Bottom of the lowest band, from local energies, in a tetragonal lattice with space group P422

A particle in the infinite continuum has H = −∇² + V, where

V = −1.5 C₁ − 1.5 C₂ + 1.5 C₃
C₁ = cos z
C₂ = cos x + cos y
C₃ = sin 2x sin y sin z − sin x sin 2y sin z

The coordinates are the phases bᵢ·r of the cell's reciprocal basis, so ∇² = ∂x² + ∂y² + 0.75∂z², with energies in units of ħ²b₁²/2m. Reciprocal vectors G = (h, j, l) have integer entries, and |G|² = h² + j² + 0.75l². Bound the least energy E₀, which is measured from V's mean.

Bounds are rounded outwards (lower ones down, upper ones up). Percentages come from the printed numbers.

Term by term V ≥ −(1.5×1 + 1.5×2 + 1.5×2) = −7.5, and subdividing the cell proves V ≥ v = −4.51. To improve on E₀ ≥ −4.51, write H = (∇ + ∇S)†·(∇ + ∇S) + ε, with S real and periodic. Here ε = V + ∇²S − |∇S|² is the local energy of exp(−S). The first term is nonnegative and annihilates exp(−S), so min ε ≤ E₀ ≤ max ε (Barta).

Build S from C₁, C₂ and C₃. Each symmetrized wave C below has −∇²C = tC, so its coefficient in ∇Cᵢ·∇Cⱼ is that in CᵢCⱼ times (tᵢ + tⱼ − t)/2.

wave | t | size at most
C₁ | 0.75 | 1
C₂ | 1 | 2
C₃ | 5.75 | 2
C₄ = cos x cos z + cos y cos z | 1.75 | 2
C₅ = cos x cos y | 2 | 1
C₆ = cos 2z | 3 | 1
C₇ = cos 2x + cos 2y | 4 | 2
C₈ = cos x cos y cos 2z | 5 | 1
C₉ = cos 2x cos 2z + cos 2y cos 2z | 7 | 2
C₁₀ = sin 2x sin y sin 2z − sin x sin 2y sin 2z | 8 | 2
C₁₁ = cos 3x cos y + cos x cos 3y | 10 | 2
C₁₂ = sin 3x sin y sin z − sin x sin 3y sin z | 10.75 | 2
C₁₃ = cos 3x cos y cos 2z + cos x cos 3y cos 2z | 13 | 2
C₁₄ = cos 4x + cos 4y | 16 | 2
C₁₅ = cos 3x cos 3y | 18 | 1
C₁₆ = cos 4x cos 2z + cos 4y cos 2z | 19 | 2
C₁₇ = cos 4x cos 2y + cos 2x cos 4y | 20 | 2
C₁₈ = cos 3x cos 3y cos 2z | 21 | 1
C₁₉ = cos 4x cos 2y cos 2z + cos 2x cos 4y cos 2z | 23 | 2

C₁² = 1/2 + (1/2) C₆, so |∇C₁|² = 3/8 − (3/8) C₆
C₁C₂ = C₄, so ∇C₁·∇C₂ = 0
C₁C₃ = (1/2) C₁₀, so ∇C₁·∇C₃ = −(3/8) C₁₀
C₂² = 1 + 2 C₅ + (1/2) C₇, so |∇C₂|² = 1 − (1/2) C₇
C₂C₃ = (1/2) C₁₂, so ∇C₂·∇C₃ = −C₁₂
C₃² = 1/4 − (1/4) C₅ − (1/4) C₆ − (1/8) C₇ + (1/4) C₈ + (1/8) C₉ + (1/4) C₁₁ − (1/4) C₁₃ − (1/8) C₁₄ − (1/4) C₁₅ + (1/8) C₁₆ + (1/8) C₁₇ + (1/4) C₁₈ − (1/8) C₁₉, so |∇C₃|² = 23/16 − (19/16) C₅ − (17/16) C₆ − (15/32) C₇ + (13/16) C₈ + (9/32) C₉ + (3/16) C₁₁ + (3/16) C₁₃ + (9/32) C₁₄ + (13/16) C₁₅ − (15/32) C₁₆ − (17/32) C₁₇ − (19/16) C₁₈ + (23/32) C₁₉

For S = s₁C₁ + s₂C₂ + s₃C₃, ε has mean −0.375 s₁² − s₂² − 1.4375 s₃², and its terms include C₁ times −1.5 − 0.75 s₁, C₂ times −1.5 − s₂ and C₃ times 1.5 − 5.75 s₃.

The coefficients −2, −1.5 and 6/23 would make ∇²S cancel V. Tuned for a term-by-term estimate, S = −0.24 C₁ − 0.24 C₂ + 0.26 C₃ gives
ε = −0.176375 − 1.32 C₁ − 1.26 C₂ + 0.005 C₃ + 0.080275 C₅ + 0.093425 C₆ + 0.0604875 C₇ − 0.054925 C₈ − 0.0190125 C₉ − 0.0468 C₁₀ − 0.012675 C₁₁ − 0.1248 C₁₂ − 0.012675 C₁₃ − 0.0190125 C₁₄ − 0.054925 C₁₅ + 0.0316875 C₁₆ + 0.0359125 C₁₇ + 0.080275 C₁₈ − 0.0485875 C₁₉.
The waves add up to at most 5.038 in size, so E₀ ≥ −5.22, which is no better than v.

Tuned for the true minimum, S = −0.85 C₁ − 0.72 C₂ + 0.14 C₃ gives
ε = −0.8175125 − 0.8625 C₁ − 0.78 C₂ + 0.695 C₃ + 0.023275 C₅ + 0.2917625 C₆ + 0.2683875 C₇ − 0.015925 C₈ − 0.0055125 C₉ − 0.08925 C₁₀ − 0.003675 C₁₁ − 0.2016 C₁₂ − 0.003675 C₁₃ − 0.0055125 C₁₄ − 0.015925 C₁₅ + 0.0091875 C₁₆ + 0.0104125 C₁₇ + 0.023275 C₁₈ − 0.0140875 C₁₉.
Subdivision proves −2.52 ≤ ε ≤ 2.5 everywhere.

Since min ε is concave in S, it can be maximized numerically, and then proved by subdivision. The listed waves join S in order of their terms' sizes in the last ε above. The shortfall is measured from the upper end of −2.2353 ≤ E₀ ≤ −2.2352, which Ritz's method and a Schur complement give in 463 fully symmetric functions (the ground state is positive, so it has that symmetry).

waves in S | rounded coefficients of C₁, C₂, C₃ | E₀ ≥ | relative shortfall | time
C₁, C₂ and C₃ | −0.86, −0.72, 0.14 | −2.515 | 13% | 0.6 s
+ C₇, C₁₂ | −0.83, −0.89, 0.19 | −2.400 | 7.4% | 2.6 s
+ C₆, C₁₀, C₁₉ | −1.1, −0.91, 0.20 | −2.356 | 5.4% | 0.8 s
+ C₅, C₈, C₁₆, C₁₇, C₁₈ | −1.1, −0.90, 0.20 | −2.324 | 4.0% | 0.8 s
+ C₄, C₉, C₁₁, C₁₃, C₁₄, C₁₅ | −1.1, −0.94, 0.20 | −2.298 | 2.8% | 0.99 s
+ 19 more from the previous row's ε | −1.2, −1.0, 0.21 | −2.256 | 0.93% | 2.4 s

Add one wave to C₁, C₂ and C₃ and optimize again, for six of the 16 others. C₆ with a rounded coefficient of 0.056 gives E₀ ≥ −2.465 (removing 18% of the shortfall) and C₇ with 0.031 gives −2.448 (24%). C₅, C₁₀, C₁₂ and C₁₉ each remove little or nothing.

Second-order perturbation theory gives −1.5²×(1/2)/0.75 − 1.5²×1/1 − 1.5²×(1/4)/5.75 ≈ −3.848, which is provably too low, by about 72% of |E₀|.